Weighted cluster bounds for the periodic Anderson model on the diamond lattice at n = 11/8

Spin-½ electrons move on an infinite three-dimensional lattice with sites A and B in each cell. Each site i also has a second orbital, labelled i′. Each cell's bonds, with the far end's cell offset in brackets, are A–B, B–A(1,0,0), B–A(0,1,0), B–A(0,0,1). Each site has four bonds.

  H = −Σ_bonds t T_ij + Σ_sites [U₂ d_i′ + ε′ n_i′ − v T_ii′],

with T_ij = Σ_σ (c†_iσ c_jσ + h.c.), n_i = n_i↑ + n_i↓ and d_i = n_i↑ n_i↓. Here t = 1, U₂ = 4, ε′ = −2 and v = 0.75. There are n = 11/8 electrons per site, or 11/4 per cell, and e is the ground-state energy per site. How well do clusters of 2 to 4 sites, and stars, bound e from below?

Bounds are rounded outwards (lower ones down, upper ones up), and levels are rounded down unless marked “about”. Unless stated otherwise, gaps and percentages come from the printed numbers.

Single bonds. Sharing each site's terms equally among its bonds writes H as a sum of two-site operators h.
  4 per cell: h = −T_12 − 0.1875(T_11′ + T_22′) + (d_1′ + d_2′) − 0.5(n_1′ + n_2′). With N = 0 to 8 electrons the lowest levels are 0, −1.0625, −2.1225, −2.6265, −3.0504, −2.6265, −2.1225, −1.0625 and 0.
A bond holds N = 11/4 on average, and the cheapest mixture has N = 2 and 3, with weights 1/4 and 3/4, so e ≥ 2 × [1/4 × (−2.1225) + 3/4 × (−2.6265)] = −5.0010.

Stars. Give each site its own terms, with μ = −1.5, and half of each of its bonds. Its neighbours then enter through a single orbital 2, with hopping ½√(Σt²).
  Σt² = 4 × 1², so h = −T_12 − 0.75 T_11′ + 4 d_1′ − 0.5 n_1′ + 1.5 n_1, with lowest levels 0, 0.625 − 0.375√17 ≥ −0.9212, −1.5882, −1.7053, −0.2203, 4.375 − 0.375√33 ≥ 2.2207 and 6 for N = 0 to 6.
So e ≥ [2 × (−1.7053) − 1.5 × 2.75]/2 = −3.7678.

Upper bounds come from trial states. Uncorrelated sites, filled at random so as to minimize just the on-site terms, have energy about −2.4573. A Hartree–Fock state (local spins up to 0.39 per orbital, a net spin of 0.36 per site) gives e ≤ −3.3370. Separate rods holding 5/8 of the bonds, in matrix-product states of bond dimension 50, give e ≤ −3.1251. A gap is the distance from a lower bound to −3.3370, relative to the energy −2.4573 + 3.3370 = 0.8797 gained over the uncorrelated sites.

Anderson's clusters. Averaging a ground state over the lattice's symmetries keeps its energy and gives equivalent terms equal means. All sites are equivalent. So if a cluster operator h has the same total coefficient, for each type of term, as one cell of H − μ Σ (n_i + n_i′), then 2e − 2.75μ = ⟨h⟩, which is at least the lowest level λ of h over all sectors of particle number and Sᶻ. Each bound has its own best μ, and a cluster's means refer to a mixture of the lowest states of h with the right density. The table gives the lower bound on e when each total is shared equally, and when the shares are optimized. Sites are named by position, so B100 is site B of cell (1,0,0).
row | sites | shape | bonds | largest sector | equal weights | optimized | gap | seconds
(a) | A000 B000 A001 | path | 2 | 400 | −4.4718 | −4.3203 | 112% | 0.3
(b) | A000 B000 A001 A010 | star | 3 | 4900 | −4.2624 | −3.9668 | 72% | 7
No row reaches the star bound.

Number the sites as listed, from 1. Row (a) has bonds 12 23. In its certificate, at μ = −1.75, h is the sum over rows of the coefficient times the average of the operators.
operators | equal share | mean at equal shares (uncertified) | optimized coefficient, rounded
T_ii′, total −1.5:
  T_11′, T_33′ | 2/3 | 0.57 | −0.39
  T_22′ | 1/3 | 0.56 | −1.11
d_i′, total 8:
  d_1′, d_3′ | 2/3 | 0.003 | 0.98
  d_2′ | 1/3 | 0.004 | 7.02
n_i′, total −0.5:
  n_1′, n_3′ | 2/3 | 0.77 | −0.1
  n_2′ | 1/3 | 0.57 | −0.4
n_i, total 3.5:
  n_1, n_3 | 2/3 | 0.53 | 0.98
  n_2 | 1/3 | 0.96 | 2.52
The terms that leave no choice add −4(T_12 + T_23)/2.
With 0, 1, 2, … electrons the lowest levels are about 0.00, −1.83, −3.59, −3.72, −3.828, −3.827, −3.58, −3.16, −2.53, −1.86, 1.98, 7.00, 14.00. The proved minimum gives e ≥ [−3.8282 − 1.75 × 2.75]/2 ≥ −4.3204. A separate certificate, not shown, has less rounded coefficients, and its own minimum over all particle numbers gives −4.3203. Equal weights let ⟨n_2⟩ exceed ⟨n_1⟩ by 0.43, and the optimum brings both to about 0.66.

Reweighting (a) gains 0.1515, or 13% of its gap at equal weights. By the unrounded bounds of separate runs, reweighting only n_i′ with n_i gives 71% of that gain, only d_i′ gives under 1% and only T_ii′ gives under 1%. Reweighting all but n_i′ with n_i gives under 1%, all but d_i′ gives 91% and all but T_ii′ gives 71%.

The gap 0.9833 of (a) splits among the terms of H by the difference of their uncertified means:
term | coefficient per site | mean in the bound | in the best trial state | part of the gap
T_ii′ | −0.75 | 0.6020 | 0.7413 | −0.104
T_ij | −2 | 1.2313 | 0.6132 | 1.236
d_i′ | 4 | 0.0050 | 0.0118 | 0.027
n_i′ | −2 | 0.7131 | 0.8010 | −0.176

Result: −3.7678 ≤ e ≤ −3.3370, a gap of 49%. The lower bound comes from the stars, as worked above.